Quantum bond vibrations in a C₁₈H₁₆⁻ skeleton with two seven-membered rings

In a Su–Schrieffer–Heeger model without Coulomb terms, 19 π electrons in all, each of spin ½, move on 18 carbon atoms, bonded along 1–2–3–4–5–6–7–8–9–10–11–12–13–14–15–16–10, 5–11, 14–17–18. The one-electron matrix h has −t on each of the 19 bonds, and each t is the coordinate of its own untruncated oscillator, with the potential (t − 1)²/κ and the quantum ω. In units of an unstrained bond's hopping, κ = 0.5 and ω = 0.05. Enclose the ground energy E, counted from the free oscillators' zero-point energy.

Bounds are rounded outwards (lower ones down, upper ones up), and both terms of a bond's energy are rounded so as to lower it. The tables' gaps come from the printed numbers.

At t = 1, det(x + h) = x(x¹⁷ − 19x¹⁵ + 147x¹³ − 600x¹¹ − 4x¹⁰ + 1399x⁹ + 36x⁸ − 1886x⁷ − 114x⁶ + 1416x⁵ + 156x⁴ − 531x³ − 92x² + 74x + 18). The occupied Hückel levels are −2.362, −1.977, −1.733, −1.476, −1.455, −1.090, −0.886, −0.589, 0, 0.299, the last singly, which before rounding give −22.836. A Lewis structure that doubles 1–2, 3–4, 5–11, 6–7, 8–9, 10–16, 12–13, 14–15, at t = 1.5, gives E ≤ −8·2.5 = −20.

At any geometry the electrons' energy is at least −tr|X| + μ, with X = h − μ, and tr|X| ≤ tr(A + XA⁻¹X)/2 for every matrix A > 0. That is quadratic in the t's, so H lies above a set of softened harmonic oscillators. For μ = 0 and a diagonal A, each atom adds −A/2. A bond gains −ct², with c the mean of 1/A on its two atoms, and its ground energy is −c/(1 − κc) + (ω/2)(√(1 − κc) − 1).
A = 2, as in McClelland's bound, gives E ≥ −18·1 − 19(0.6667 + 0.0034) = −30.7319. Better, take A = 1.4 on the two atoms with one bond, 1.9 on the twelve atoms with two bonds and 2.3 on the four atoms with three bonds:
two bonds of type 1–2: c = 165/266, 1 − κc = 367/532, energy −0.8992 − 0.0043
seven bonds of type 2–2: c = 10/19, 1 − κc = 14/19, energy −0.7143 − 0.0036
eight bonds of type 2–3: c = 210/437, 1 − κc = 332/437, energy −0.6326 − 0.0033
two bonds of type 3–3: c = 10/23, 1 − κc = 18/23, energy −0.5556 − 0.0029
So E ≥ −(2·1.4 + 12·1.9 + 4·2.3)/2 − 2·0.9035 − 7·0.7179 − 8·0.6359 − 2·0.5585 = −30.4365.

From above, relaxing the bonds to t = 1 + κp, with p the bond order, moves the levels to −3.01, −2.55, −2.27, −1.92, −1.91, −1.44, −1.24, −0.85, −5e-5, 0.37, at an elastic cost of 3.606. From the unrounded levels, that determinant gives E ≤ −26.419, and mixing in states with one phonon and one electron–hole pair gives E ≤ −26.451 (30 ms). The tables give upper minus lower bound relative to the upper bound's gain over Hückel, here 3.615. The choice A = |X|, with μ at the Fermi level, makes the inequality exact at one geometry, but here μ lies on the half-filled level, so |X| is singular. The first two rows are worked above, and the last bound is a separate certificate with a full matrix A.
A | E ≥ | gap
a number | −30.7319 | 118%
by number of bonds | −30.4365 | 110%
optimized (30 ms) | −26.687 | 6.5%

The optimized A leaves frequencies of 0.30 to 0.87 times ω. Against the determinant it loses 0.268, 36% of that in the potential's minimum and 64% in zero-point energy, while the phonon admixture gains 0.032. Uncertified:
bonds | relaxed t | mean t in the lower bound
1–2 | 1.44 | 1.44
2–3 | 1.22 | 1.23
3–4 | 1.39 | 1.38
4–5 | 1.25 | 1.25
5–6, 14–15 | 1.26 | 1.26
5–11 | 1.26 | 1.25
6–7 | 1.34 | 1.34
7–8, 9–10 | 1.29 | 1.29
8–9 | 1.32 | 1.33
10–11 | 1.19 | 1.19
10–16 | 1.27 | 1.27
11–12 | 1.31 | 1.30
12–13 | 1.31 | 1.32
13–14 | 1.30 | 1.29
14–17 | 1.20 | 1.21
15–16 | 1.35 | 1.34
17–18 | 1.45 | 1.45

one change | range of relaxed t | E ≥, optimized A | E ≤ | gap
ω = 0.03 | as above | −26.616 | −26.438 | 4.9%
ω = 0.3 | as above | −27.371 | −26.572 | 21%
ω = 0.5 | as above | −27.825 | −26.646 | 31%
ω = 1 | as above | −28.825 | −26.787 | 52%
κ = 0.1 | 1.04 to 1.09 | −23.632 | −23.556 | 11%
κ = 0.2 | 1.08 to 1.18 | −24.398 | −24.278 | 8.3%
κ = 0.3 | 1.12 to 1.27 | −25.161 | −25.001 | 7.4%
κ = 1.2 | 1.36 to 2.12 | −32.159 | −31.567 | 6.8%
κ = 1.5 | 1.39 to 2.41 | −34.588 | −33.805 | 7.1%